C–H stretches of 3-methyl-3H-diazirine with 3 quanta

In 3-methyl-3H-diazirine (SMILES CC1N=N1), take 3 C–H bonds that share their C atom, namely those of the CH₃ group, and no other motion. With Δrᵢ a bond's extension and Morse parameters a = (1.93, 1.94, 1.94) Å⁻¹, let xᵢ = aᵢΔrᵢ ∈ ℝ, pᵢ = −i∂/∂xᵢ and yᵢ = 1 − exp(−xᵢ). Masses, angles and B3LYP/def2-SVP force constants, rounded, give in cm⁻¹

H = 67.5p₁² + 68.2(p₂² + p₃²) − 3.27(p₁p₂ + p₁p₃) − 3.22p₂p₃ + 36100y₁² + 35000(y₂² + y₃²) + 250(y₁y₂ + y₁y₃) + 440y₂y₃.

With eigenvalues E₀ ≤ E₁ ≤ … counted by multiplicity, enclose the cluster E₁₀ to E₁₉, in which the bonds share 3 quanta. All claims are about this model, not about experiment.

Bounds, including derived ones and the highest Ritz value, are rounded outwards (lower ones down, upper ones up), and the fraction paid for each cross term is rounded up. Percentages come from the printed numbers.

Uncoupled, the Morse levels are 3122.019(v + ½) − 67.5(v + ½)² for bond 1 and 3089.984(v + ½) − 68.2(v + ½)² for bonds 2, 3. In products of those states the cluster's diagonal energies are 13158.0 for |300⟩; 13395.7 for |210⟩, |201⟩; 13361.0 for |120⟩, |102⟩; 13498.3 for |111⟩; 13054.0 for |030⟩, |003⟩; 13328.5 for |021⟩, |012⟩. Moving one quantum gives elements such as ⟨300|H|210⟩ = −48.1, ⟨210|H|201⟩ = −25.0, ⟨210|H|120⟩ = −55.6, ⟨210|H|111⟩ = −40.8 and ⟨120|H|111⟩ = −34.1; for harmonic bonds 1 and 2 with a single quantum it would be −1.635·22.89 + 125/22.89 = −32.0, where 22.89 is the geometric mean of √(36100/67.5) and √(35000/68.2). The eigenvalues of this block are the usual local-mode estimate, and are not bounds.

To count levels, pay for each cross term out of its two squares (2|ab| ≤ a² + b²). That leaves (0.95, 0.951, 0.951) of the pᵢ² terms and (0.992, 0.989, 0.989) of the yᵢ² terms, so H is at least a sum of Morse oscillators with levels 3030.771(v + ½) − 64.125(v + ½)² for bond 1 and 2996.709(v + ½) − 64.8582(v + ½)² for bonds 2, 3. It gives E₁₀ ≥ 12675.4, which is 358 too low. But it has just 20 states with at most 3 quanta, and the lowest of the others, |004⟩, proves E₂₀ ≥ 15153.3.

That is 1617 above the highest Ritz value in those 20 products, 13536.50, so Temple's inequality, with that Ritz vector's variance, gives E₁₉ ≥ 13528.11. For the other levels it would divide by spacings inside the cluster. Lehmann's method needs only the outer gap: if (H − λ)(H − 15153.3) is negative on a j-dimensional space, then E_(20−j) > λ. The table gives the distance between Lehmann's and Ritz's bounds before rounding (but with their floating-point margins), for three levels and for the widest in the cluster, which is also given relative to the cluster's spread of 501.

quanta in the basis | functions | E₀ | E₁₀ | E₁₉ | widest | widest/spread | time
≤ 3 | 20 | 0.0040 | 8.9 | 8.3 | 16 | 3.2% | 60 ms
≤ 5 | 56 | 5.0×10⁻⁵ | 1.5 | 1.2 | 2.4 | 0.48% | 90 ms
≤ 7 | 120 | 1.8×10⁻⁶ | 0.031 | 0.025 | 0.036 | 0.0072% | 200 ms
≤ 9 | 220 | 8.1×10⁻⁷ | 0.0012 | 0.00073 | 0.0013 | 0.00026% | 800 ms

The best enclosures are 4599.54771 ≤ E₀ ≤ 4599.54772 and the following. The last column is the Ritz state's weight on products with all quanta in one bond, uncertified.

level | enclosure | block's eigenvalue | which is | weight
E₁₀ | [13033.1939, 13033.1952] | 13036.28 | too high | 0.92
E₁₁ | [13038.0802, 13038.0815] | 13041.05 | too high | 0.95
E₁₂ | [13132.2522, 13132.2534] | 13135.32 | too high | 0.89
E₁₃ | [13253.0533, 13253.0547] | 13256.84 | too high | 0.10
E₁₄ | [13323.5719, 13323.5730] | 13326.76 | too high | 0.05
E₁₅ | [13325.0151, 13325.0162] | 13328.14 | too high | 0.04
E₁₆ | [13382.2054, 13382.2063] | 13384.28 | too high | 0.01
E₁₇ | [13429.3867, 13429.3877] | 13431.39 | too high | 0.03
E₁₈ | [13456.6868, 13456.6876] | 13458.47 | too high | 0.002
E₁₉ | [13534.1141, 13534.1149] | 13536.23 | too high | 0.004

The same calculation encloses the lower clusters. The lowest 3 levels of a cluster span [103.59, 103.60] with 1 quantum, [80.811, 80.812] with 2 and [99.057, 99.060] with 3.

Gaps and ratios use the printed bounds unless stated. Intermediate decimals and uncertified values are each rounded from full precision.